Delsarte–Yudin and Cohn–Woo three-point bounds for 40 particles on the sphere S⁵ with the logarithmic repulsion −ln r

N = 40 classical particles lie on the unit sphere in ℝ⁶, and r is the chord between two. The energy E sums −ln r over all 780 pairs, and E₀ is its minimum.

Bounds are rounded outwards (lower ones down, upper ones up). The percentages that pairs and triples leave or close come from the printed bounds.

With t = x·y = 1 − r²/2, a pair has f(t) = −½ ln(2 − 2t). The zonal polynomials of S⁵ are P₁ = t, P₂ = (6t² − 1)/5, P₃ = (8t³ − 3t)/5, P₄ = (80t⁴ − 48t² + 3)/35, P₅ = (24t⁵ − 20t³ + 3t)/7, … By the addition theorem, each structure factor S_k = 1 + (1/20) Σ_pairs P_k(t) is a sum of squares. For h = Σ c_k P_k,
E = 800 c₀ − 20 h(1) + Σ_pairs (f − h) + 20 Σ_(k≥1) c_k S_k,
so E₀ ≥ 800 c₀ − 20 h(1) if h ≤ f and c₁, c₂, … ≥ 0.

Where should h touch f? The uniform moments are ⟨t^j⟩ = 0, 1/6, 0, 1/16, 0, … If S₁ to S_m vanished, a particle's 39 partners would have Σ t^j = 40⟨t^j⟩ − 1 = −1, 17/3, −1, 3/2, −1, … up to j = m. Rule m, the Gauss or Radau quadrature for these sums, puts w partners at each root t of a polynomial. As f's derivatives are nonnegative, its Hermite interpolant there is an h ≤ f. Each has c_k ≥ 0, and proves E₀ ≥ 20 Σ w f. The last column is the rule's own 1 + Σ w P_(m+1)(t), which no real configuration can make negative. All entries are calculated from the unrounded t and w.
m | polynomial | t (w) | f(t) | lower bound | S_(m+1)
1 | 39t + 1 | −1/39 (39) | −0.3592 | −280.3 | −6.8
2 | (t + 1)(57t − 7) | −1 (5.16), 0.123 (33.84) | −0.6931, −0.2811 | −261.73 | −6.5
3 | 99t² + 15t − 14 | −0.459 (16.95), 0.308 (22.05) | −0.5356, −0.1626 | −253.29 | −1.3
4 | (t + 1)(56t² + t − 7) | −1 (0.9), −0.363 (18.71), 0.345 (19.39) | −0.6931, −0.5013, −0.1352 | −252.484 | 0.26
At m = 5, 104t³ + 120t² − 9t − 15 has a root outside (−1, 1). Rule 4 has S₆ = 3.9, S₇ = −0.039, S₈ = 0.71, S₉ = 0.17, S₁₀ = 2.3. Imposing S_k ≥ 0 up to k = 18 gives −252.482.

For an explicit h of degree 4, round the nodes to −1, −0.35, −0.35, 0.35, 0.35 (doubled where h is tangent). Calculated unrounded and shown to 6 decimals, f's divided differences are
order 0: −0.693147, −0.496626, −0.496626, −0.131182, −0.131182
order 1: 0.30234, 0.37037, 0.522063, 0.769231
order 2: 0.104661, 0.216703, 0.353098
order 3: 0.082994, 0.194849
order 4: 0.082856
h = −0.693147 + 0.30234(t + 1) + 0.104661(t + 1)(t + 0.35) + 0.082994(t + 1)(t + 0.35)² + 0.082856(t + 1)(t + 0.35)²(t − 0.35)
= −0.347561 + 0.498193t + 0.264601t² + 0.194849t³ + 0.082856t⁴
= −0.298282 + 0.571262 P₁ + 0.261928 P₂ + 0.121781 P₃ + 0.036249 P₄.
Here f − h = (t + 1)(t + 0.35)²(t − 0.35)² f⁽⁵⁾(ξ)/120 ≥ 0, h(1) = 0.692938 and E₀ ≥ −252.49.

Could real particles follow rule 4? Call its shells A, B, C. The polynomials ℓ_a = Σ ℓ_ak P_k that are 1 on shell a and 0 on the others are 0.0486 + 0.0208 P₁ + 0.9722 P₂, 0.395 − 1.4534 P₁ − 1.8483 P₂, 0.5564 + 1.4325 P₁ + 0.8761 P₂. Sums of their products would be uniform averages, so a pair in shell c, at t, would carry 40 Σ ℓ_ak ℓ_bk P_k(t)/n_k − ℓ_a(1)δ_bc − ℓ_b(1)δ_ac triangles with the other sides a and b, where n_k = 1, 6, 20 counts harmonics. The table uses the unrounded t and ℓ, and takes each triangle on one of its sides.
ab on c | Gram determinant | count
AA on A | −4 | −0.101
AB on A | −1.857 | 0.283
AC on A | −0.429 | −0.279
BB on A | −0.526 | −1.009
BC on A | −0.0003 | 19.432
CC on A | −0.475 | 0.239
BB on B | 0.51 | 6.659
BC on B | 0.709 | 11.095
CC on B | 0.545 | 7.359
CC on C | 0.725 | 11.283
The count is negative for AA on A, AC on A and BB on A. The count is positive, although a negative determinant forbids the triangle, for AB on A, BC on A and CC on A.

For three distinct particles x, y, z let u = x·y, v = x·z, p = y·z − uv and q = (1 − u²)(1 − v²). The zonal polynomials of the azimuths about x become Q₀ = 1, Q₁ = p, Q₂ = (5p² − q)/4, Q₃ = (7p³ − 3pq)/4, Q₄ = (21p⁴ − 14p²q + q²)/8, Q₅ = (33p⁵ − 30p³q + 5pq²)/8, … Averaged over triples, M_k[i, j] = 38⟨u^i v^j Q_k⟩ + ⟨u^(i+j) (1 − u²)^k⟩ is positive semidefinite, by the same addition theorem, and the Gram determinant requires q ≥ p². A semidefinite program adds this up to total degree D, and interval arithmetic verifies its bound.
D | moments | nearest shells t (w) with w > 0.06, uncertified | lower bound | seconds
8 | 40 | −1 (0.5), −0.94 (0.5), −0.36 (18.7), 0.2 (0.1), 0.35 (19.2) | −252.466 | 0.1
10 | 66 | −1 (0.8), −0.85 (0.3), −0.37 (17.1), −0.25 (1.7), 0.35 (19.2) | −252.445 | 0.3
12 | 101 | …, −0.68 (0.4), −0.37 (14), −0.3 (4.4), 0.19 (0.5), 0.35 (18.8) | −252.436 | 2.4
14 | 146 | …, −0.63 (0.6), −0.35 (18.1), −0.15 (0.3), 0.21 (0.7), 0.35 (18.6) | −252.430 | 4.1
16 | 203 | …, −0.38 (13.2), −0.28 (4.5), 0.07 (1.2), 0.35 (17.2), 0.4 (1.1) | −252.394 | 19

The best of 1000 numerical descents has, numerically, 3 kinds of site (15 + 15 + 10), with t from −0.997 to 0.438. Its verified energy gives −252.394 ≤ E₀ ≤ −252.233. Random positions average −227.50, so the correlation energy (the amount that the upper bound saves) is 24.73. Pairs alone leave 1.0% of the correlation energy. Triples close 6.4% of that at D = 8, 14.9% at D = 10, 18.5% at D = 12, 20.9% at D = 14 and 35.3% at D = 16, leaving 0.65%.

At D = 16 the gain over pairs (uncertified) falls to 48% without M₁, 65% without M₂ and 50% without M₃. It stays above 95% without any one of q ≥ p², M₀, M₄ and M₅. These tests don't cover the other constraints. S₁ to S₈ are 0, 0.00012, 0, 0.042, 0.37, 3.5, 0.15, 0.80 in the relaxed optimum (where 0 means under 10⁻⁴) and 0, 0.00066, 0.029, 0.060, 0.46, 3.3, 0.25, 0.78 in the trial. On the trial, the certificate's slack comes from penalized triangles (38%), M₃ (25%), M₂ (24%), M₀ (8%) and smaller terms (5%). No pair's slack can exceed the gap, so interval bounds on it show that a ground state has every r ≥ 0.24.